The vertical singlet–triplet gap of 4-aminobenzoic acid, by partitioning

4-Aminobenzoic acid, C₇H₇NO₂, has the SMILES Nc1ccc(C(=O)O)cc1, whose order numbers its heavy atoms. It is held planar, with these (y, z) in Å: N1 (−0.07, −3.08), C2 (−0.07, −1.70), C3 (−1.28, −0.98), C4 (−1.27, 0.41), C5 (−0.06, 1.12), C6 (−0.11, 2.59), O7 (−1.12, 3.27), O8 (1.13, 3.17), C9 (1.15, 0.40), C10 (1.15, −0.99), H on N1 (0.79, −3.60), H on N1 (−0.94, −3.59), H on O8 (0.95, 4.13). The other hydrogens lie on the outer bisectors, with C–H = 1.09 Å. Ĥ is the Coulomb Hamiltonian of 8 of its 12 valence π electrons (64 electrons in all are frozen) in 8 orbitals: π₃² π₄² π₅² π₆² of Hartree–Fock (RHF) in 6-31G, and the 4 virtual π combinations closest to the STO-3G space. Its rounded integrals define a finite-basis problem, not the continuum one. Energies are in mEh, with totals counted from E(RHF) = −473.163 Eh. The Fock levels are π₃ −482 (42% on O8), π₄ −449 (31% on N1), π₅ −350 (27% each on C10 and C3), π₆ −303 (27% on C5), π₇ 164 (25% on C6), π₈ 226, π₉ 306 (31% on C6) and π₁₀ 463 (20% on C5). Percentages are uncertified weights of orbitals on atoms and, below, of vectors in excitations i → a of the RHF determinant (only the largest are listed). The active orbitals are then relaxed to minimize the mean energy of the two states below (CASSCF), and keep their names.

Bound G = E(triplet) − E(singlet) between the lowest states of each spin in these orbitals (labels in Cs), from growing sets of perturbatively selected configurations. Bounds are rounded outwards. Widths are taken from the printed bounds; other table entries, intermediate steps and diagnostics use unrounded values.

As an exception, the bounds on G come from the printed bounds on the two energies. The Ritz bound U is rounded up.

Each set starts from the heaviest configuration in its spin's lowest state, as found by an untimed diagonalization. The kept configurations give a Ritz bound U, with residual r. Replacing Ĥ's block among the others by anything smaller gives a lower bound, as a small Schur complement. Two choices are a flat floor q, and a scaled diagonal U + κ(D − U), with D each configuration's mean energy. The best q and κ are found from that whole block, and proved by Cholesky factorizations. For small r, the scaled bound is usually about U − e₂/κ, where e₂ = Σr²/(D − U) is the second-order correction.

The singlet (1764 ¹A′ states) starts from RHF's occupations. Its largest second-order terms are 10.9 (π₅² → π₈²), 7.24 (π₅ π₆ → π₇ π₈) and 4.02 (π₅ π₆ → π₈ π₉). With a residual norm of 225.58 and q = 129, the flat bound is 65.22 − √(63.78² + 225.58²) ≈ −170.
kept | ms | U | ‖r‖ | q | flat bound | e₂ | κ | scaled bound | state that limits κ
1 | 14000 | 1.5 | 226 | 129 | −169.2 | 62.2 | 0.28 | −134.9 | 35% π₆ → π₈
7 | 1800 | −22.7 | 195 | 129 | −162.7 | 37.5 | 0.31 | −118.7 | 34% π₆ → π₈
28 | 10000 | −48.3 | 134 | 129 | −136.9 | 15.4 | 0.34 | −93.8 | 32% π₆ → π₈
111 | 16000 | −62.6 | 71.1 | 129 | −100.1 | 3.11 | 0.35 | −73.0 | 31% π₆ → π₈
315 | 5300 | −65.5 | 38.5 | 200 | −73.4 | 0.803 | 0.48 | −67.4 | 42% π₆ → π₈
796 | 5200 | −66.419 | 9.51 | 538 | −66.586 | 0.0411 | 0.60 | −66.493 | 5.3% π₄² π₆ → π₇² π₈
With 315 kept, the scaled bound is 0.94 under the uncertified −66.464, and the flat one 6.9. Plain U − e₂ is no bound: with 1 kept it gives −60.7, above that −66.464.

The triplet (2352 ³A′ states) starts from π₆ → π₇. Left outside is a state that is 86% π₅ → π₈, too low for a useful κ. With a residual norm of 240.54 and q = 114, the flat bound is 155.62 − √(41.62² + 240.54²) ≈ −88.5.
kept | ms | U | ‖r‖ | q | flat bound | e₂ | κ | scaled bound | state that limits κ
1 | 22000 | 197.3 | 241 | 114 | −88.5 | – | – | – | 86% π₅ → π₈
9 | 33000 | 141.0 | 214 | 156 | −72.4 | 58.8 | 0.07 | −51.1 | 74% π₅ → π₇
35 | 18000 | 116.6 | 180 | 156 | −61.2 | 32.5 | 0.16 | −10.7 | 68% π₅ → π₇
131 | 8400 | 89.7 | 115 | 156 | −46.3 | 10.7 | 0.23 | 33.4 | 61% π₅ → π₇
399 | 21000 | 79.2 | 55.2 | 175 | −17.2 | 1.87 | 0.28 | 46.7 | 36% π₅ → π₇
1058 | 11000 | 77.15 | 15.2 | 471 | 75.47 | 0.123 | 0.55 | 76.89 | 3.5% π₃ π₄ π₅ π₆ → π₇ π₈² π₉
With 399 kept, the scaled bound is 30 under the uncertified 77.007, and the flat one 94. Plain U − e₂ is no bound: with 9 kept it gives 82.2, above that 77.007. Ignoring the signs outside the kept 399, as Gershgorin's discs do, would cut κ from 0.28 to −1.27.

Row by row, with the better lower bound, G lies in [−90.0, 332.2], [−28.4, 259.7], [37.6, 210.4], [96.0, 162.7], [112.2, 146.6] and [143.309, 143.643]. The last is [3.8996, 3.9088] eV, with a width of 0.23% of the uncertified |G| = 143.5 mEh. In this space the singlet is lower, as row 3 is the first to show.